Bounds on the spread of a π₁ hole in arsabenzene

Arsabenzene, C₅H₅As, is the planar ring As–CH–CH–CH–CH–CH, numbered 1 to 6 in that order. The ring atoms lie on a circle in the yz plane, with z pointing from its centre to As1 and numbers increasing from +z towards +y, and outside bonds are radial. Its bonds, and their symmetric copies, are As1–C2 = 1.86, C2–C3 = 1.40, C3–C4 = 1.40 and C–H = 1.09 Å. Ĥ is the Coulomb Hamiltonian of 6 π electrons (62 more are frozen) in 6 orbitals: π₁² π₂² π₃² of Hartree–Fock (RHF) in cc-pVDZ, and the 3 virtual π combinations closest to the STO-3G space. Its rounded integrals define a finite-basis problem, not the continuum one. Energies are in eV, with totals counted from E(RHF) = −2426.394 Eh. The Fock levels are π₁ −13.15 (25% on C4), π₂ −9.68 (27% each on C2 and C6), π₃ −8.25 (43% on As1), π₄ 3.77 (44% on As1), π₅ 6.12 (27% each on C3 and C5) and π₆ 11.16 (28% on C4). Percentages are uncertified weights of orbitals on atoms and, below, of vectors in excitations i → a of the RHF determinant (only the largest are listed).

ψ is the lowest of 95 ¹A₁ states (in C₂v). An electron is suddenly removed from π₁. Bound the probability F(t) that the ion is left less than t above ψ, from k Lanczos steps on the normalized hole state. Their diagonal and off-diagonal elements a_k and b_k are fixed by its first 2k energy moments (ψ comes from an untimed, verified diagonalization). Bounds are rounded outwards. Widths are taken from the printed bounds; other table entries, intermediate steps and diagnostics use unrounded values.

The π₁ spin orbital has occupation 0.9805, and its hole spreads over 108 ²B₁ states with mean a₁ = 13.509, against Koopmans' 13.15. The variance, b₁² = 2.771², is 37% π₂ π₃ → π₅, 21% π₂² → π₄ and 14% π₁ π₃ → π₄. By Cantelli, F(10) ≤ 2.771²/(2.771² + 3.509²) ≈ 0.385 and F(22) ≥ 8.491²/(2.771² + 8.491²) ≈ 0.903.

With a₂ = 19.385 and b₂ = 5.701, the orthonormal polynomials at t = 16 are p₁ = 2.491/2.771 = 0.8990 and p₂ = (−3.385×0.8990 − 2.771)/5.701 = −1.0198. So a line at 16 can hold at most 1/(1 + 0.8990² + 1.0198²) ≈ 0.352. It does so when the Lanczos matrix is extended to 3×3 with the diagonal element 16 − 5.701×0.8990/(−1.0198) ≈ 21.0, which gives the rounded weights 0.6278 at 11.7, 0.3511 at 16 and 0.0211 at 26.2. By the Chebyshev–Markov–Stieltjes inequalities, its weight below t, without and with that line, encloses the true one: F(16) is in [0.627, 0.979]. No gap is needed.

The chain goes on with (a, b) = (28.6, 6.3), (33.5, 11.4), …, and 32 steps take 3 ms. The table bounds F(t), and its last row the most that any cell of a fine partition of the energy axis can hold:
t | k = 1 | k = 2 | k = 4 | k = 8 | k = 16 | k = 32
10 | [0, 0.385] | [0, 0.194] | [0, 0.017] | [0, 0.001] | [0, 0.001] | [0, 0.001]
12 | [0, 0.772] | [0, 0.744] | [0, 0.739] | [0.004, 0.731] | [0.565, 0.706] | [0.704, 0.705]
13 | [0, 0.968] | [0.028, 0.928] | [0.527, 0.790] | [0.683, 0.749] | [0.703, 0.709] | [0.704, 0.705]
14 | [0.030, 1] | [0.268, 0.955] | [0.666, 0.806] | [0.709, 0.770] | [0.748, 0.760] | [0.758, 0.759]
15 | [0.224, 1] | [0.491, 0.968] | [0.705, 0.834] | [0.721, 0.801] | [0.757, 0.761] | [0.758, 0.759]
16 | [0.446, 1] | [0.627, 0.979] | [0.723, 0.887] | [0.735, 0.846] | [0.757, 0.766] | [0.759, 0.761]
18 | [0.724, 1] | [0.767, 0.996] | [0.776, 0.994] | [0.803, 0.989] | [0.895, 0.957] | [0.924, 0.927]
22 | [0.903, 1] | [0.910, 1] | [0.969, 0.997] | [0.979, 0.995] | [0.986, 0.993] | [0.988, 0.991]
any one line | ≤ 1 | ≤ 0.91 | ≤ 0.77 | ≤ 0.73 | ≤ 0.71 | ≤ 0.71

Diagonalization (uncertified) finds the main lines 0.70 at 11.96 (68% π₁ hole), 0.054 at 13.60 (67% π₃² → π₄), 0.16 at 17.10 (43% π₂ π₃ → π₅) and 0.059 at 18.80 (47% π₁ π₃ → π₄). By k = 32, at least 29% of the π₁ hole is provably outside its strongest line.

For each hole, the same bounds on F at a window's two ends bound the weight in it:
hole | occupation | a₁ | b₁ | k | heaviest Ritz line | window | weight in it
π₁ | 0.980 | 13.51 | 2.77 | 32 | 0.704 at 11.96 | 10 to 14 | [0.758, 0.759]
π₂ | 0.961 | 10.39 | 2.82 | 32 | 0.919 at 9.61 | 8 to 12 | [0.918, 0.919]
π₃ | 0.952 | 8.95 | 2.47 | 32 | 0.958 at 8.46 | 6 to 10 | [0.958, 0.959]